²⁷Mg in the p1/2–s1/2–d5/2 shell model with pairing and quadrupole forces, spin 5/2

²⁷Mg is modelled as six protons and nine neutrons outside an inert ¹²C core, in the finite basis of the orbits 0p1/2, 1s1/2 and 0d5/2 at ε = 0, 3.1 and 3.9 MeV. They interact only through isovector pairing of time-reversed states, with G = 1 MeV (so that a J = 0 pair in one orbit gains (j + ½)G), and the force −0.2 MeV·(r₁r₂/b²)² P₂(cos θ₁₂) between distinct nucleons, for oscillator orbitals of length b. Bound E, the lowest of the 70 levels with spin I = 5/2 and either parity.

After allowing for any numerical error, bounds are rounded outwards (lower ones down, upper ones up). Gaps come from the printed numbers.

Diagonal elements of the interaction V, in MeV:
p1/2–p1/2, J = 0, 1: −1.00, 0
p1/2–s1/2, J = 0, 1: 0, 0 (T = 0) and 0, 0 (T = 1)
p1/2–d5/2, J = 2, 3: 0, 0 (T = 0) and 0, 0 (T = 1)
s1/2–s1/2, J = 0, 1: −1.00, 0
s1/2–d5/2, J = 2, 3: 0.08, −0.40 (T = 0) and −0.08, 0.40 (T = 1)
d5/2–d5/2, J = 0…5: −3.56, −0.37, −0.06, 0.23, 0.28, −0.20
Between J = 0 pairs in p1/2, s1/2, d5/2, V ≈ [−1.00, −1.00, −1.73; −1.00, −1.00, −2.42; −1.73, −2.42, −3.56].

Average over all determinants of protons (p1/2)² (s1/2)² (d5/2)², neutrons (p1/2)² (s1/2)² (d5/2)⁵. Pair counts times means of the unrounded V, isospin 0 then 1, are 3·0 + 3·(−1.000) for p1/2–p1/2, 3·0 + 3·(−1.000) for s1/2–s1/2, 7·(−0.200) + 21·0.200 for s1/2–d5/2 and (35/6)·(−0.080) + (91/6)·(−0.088) for d5/2–d5/2, with a mean of 0 for the other 44 pairs. With Σε = 39.7, this centroid, taken without regard to spin, is 34.70.

H is the sum over 105 pairs of V + (ε₁ + ε₂)/14, whose lowest eigenvalues, with their (J, T), are at least −5.404 (0⁺, 1), −0.237 (3⁺, 0), −0.174 (1⁺, 0) and −0.095 (0⁺, 1). So E ≥ 105·(−5.404) ≥ −567.42. By Sasaki's bound one pair state holds at most (15 − 1)/2 = 7 pairs, so filling the multiplets gives E ≥ 21·(−5.404) + 49·(−0.237) + 21·(−0.174) + 14·(−0.095) ≥ −130.09.

Minimizing ⟨H⟩ over two-body density matrices that obey necessary conditions gives a lower bound. Coupled to good angular momentum, the matrix has 30 entries, with ⟨I²⟩ = 35/4 (which fixes the spin only on average) and ⟨T²⟩ ≥ 15/4. D, Q and G require ⟨O†O⟩ ≥ 0 for O = aa, a†a† and a†a, and T1 and T2 require ⟨O†O + OO†⟩ ≥ 0 for a†a†a† and a†a†a, in blocks labelled by the rank, parity and isospin of O. Where a row's optimum clearly violates a block not yet imposed, one is named. The last row gives up isospin averaging, to fix exactly Z = 6 valence protons.
conditions | blocks, largest size | E ≥ | gap | violated eigenvalue | time
D | 16, 3 | −342.85 | 5510% | G(1⁺, 0): −13 | 20 ms
DQ | 32, 3 | 1.92 | 387% | G(1⁺, 0): −1.5 | 30 ms
DG | 36, 3 | 21.36 | 98% | Q(3⁺, 0): −0.25 | 30 ms
DQG | 52, 3 | 24.33 | 54% | T2(3/2⁺, 1/2): −0.077 | 40 ms
+T1 | 75, 8 | 24.33 | 54% | T2(3/2⁺, 1/2): −0.077 | 60 ms
+T2 | 102, 24 | 25.98 | 30% | – | 0.2 s
+sharp Z | 110, 48 | 27.09 | 13% | – | 1 s
From above, diagonalization in the better parity sector (101 states, 50 ms) gives 27.97. So 27.09 ≤ E ≤ 27.97 MeV, with the lower bound from the +sharp Z row, whose own certificate isn't printed. Gaps to that upper bound are shares of 6.73 MeV, the trial state's gain below the centroid.

In the trial state, the DQG certificate's squares make up its gap of 3.64 MeV (G 64%, Q 36%). Of its 20 G blocks, these matter most. Listed, from unrounded values, are the lowest eigenvalue at the DQ optimum, the MeV lost if the block is dropped, its squares' value in the trial state, and the main transitions in its leading square.
block | eigenvalue | loss | value | transitions
(3⁺, 0) | −0.52 | 3.2 | 1.21 | 46% d5/2→s1/2, 29% s1/2→d5/2, 25% d5/2→d5/2
(1⁺, 0) | −1.50 | 2.8 | 0.07 | 55% p1/2→p1/2, 42% s1/2→s1/2
(5⁺, 0) | −0.17 | 0.73 | 0.79 | 100% d5/2→d5/2
(2⁺, 0) | −0.52 | 0.69 | 0.15 | 59% d5/2→s1/2, 41% s1/2→d5/2
(1⁻, 0) | −0.73 | 0.20 | 0.01 | 89% s1/2→p1/2, 11% p1/2→s1/2
(2⁻, 0) | −0.28 | 0.16 | 0.05 | 94% d5/2→p1/2, 6% p1/2→d5/2
(3⁻, 0) | −0.28 | 0.12 | 0.05 | 94% d5/2→p1/2, 6% p1/2→d5/2
(0⁻, 0) | −0.73 | 0.11 | 0.001 | 92% s1/2→p1/2, 8% p1/2→s1/2

The orbits' occupations (uncertified), and the number of pairs in the fullest J = 0 isotriplet:
optimum | p1/2 | s1/2 | d5/2 | pairs
DQ | 3.47 | 2.00 | 9.53 | 8.27
DQG | 3.87 | 3.11 | 8.02 | 3.47
+T1 | 3.87 | 3.11 | 8.02 | 3.47
+T2 | 3.87 | 3.21 | 7.92 | 3.29
diagonalization | 3.90 | 3.24 | 7.86 | 3.11

The lowest level of each of these spins, with the same H, has these two lower bounds and upper bound:
I | DQG | +T2, proton number fixed exactly | E ≤
1/2 | 23.73 | 27.21 | 28.49
3/2 | 23.95 | 26.75 | 31.75
5/2 | 24.33 | 27.09 | 27.97
7/2 | 24.87 | 28.02 | 32.42
9/2 | 25.58 | 29.38 | 31.83
11/2 | 26.91 | 31.21 | 34.17
13/2 | 28.69 | 33.85 | 34.32
These figures can't order I = 1/2 or 3/2 against I = 5/2. Above the I = 5/2 level, I = 9/2 lies at 1.41 to 4.74, I = 7/2 lies at 0.05 to 5.33 and I = 11/2 lies at 3.24 to 7.08 MeV, and I = 13/2 lies above it too.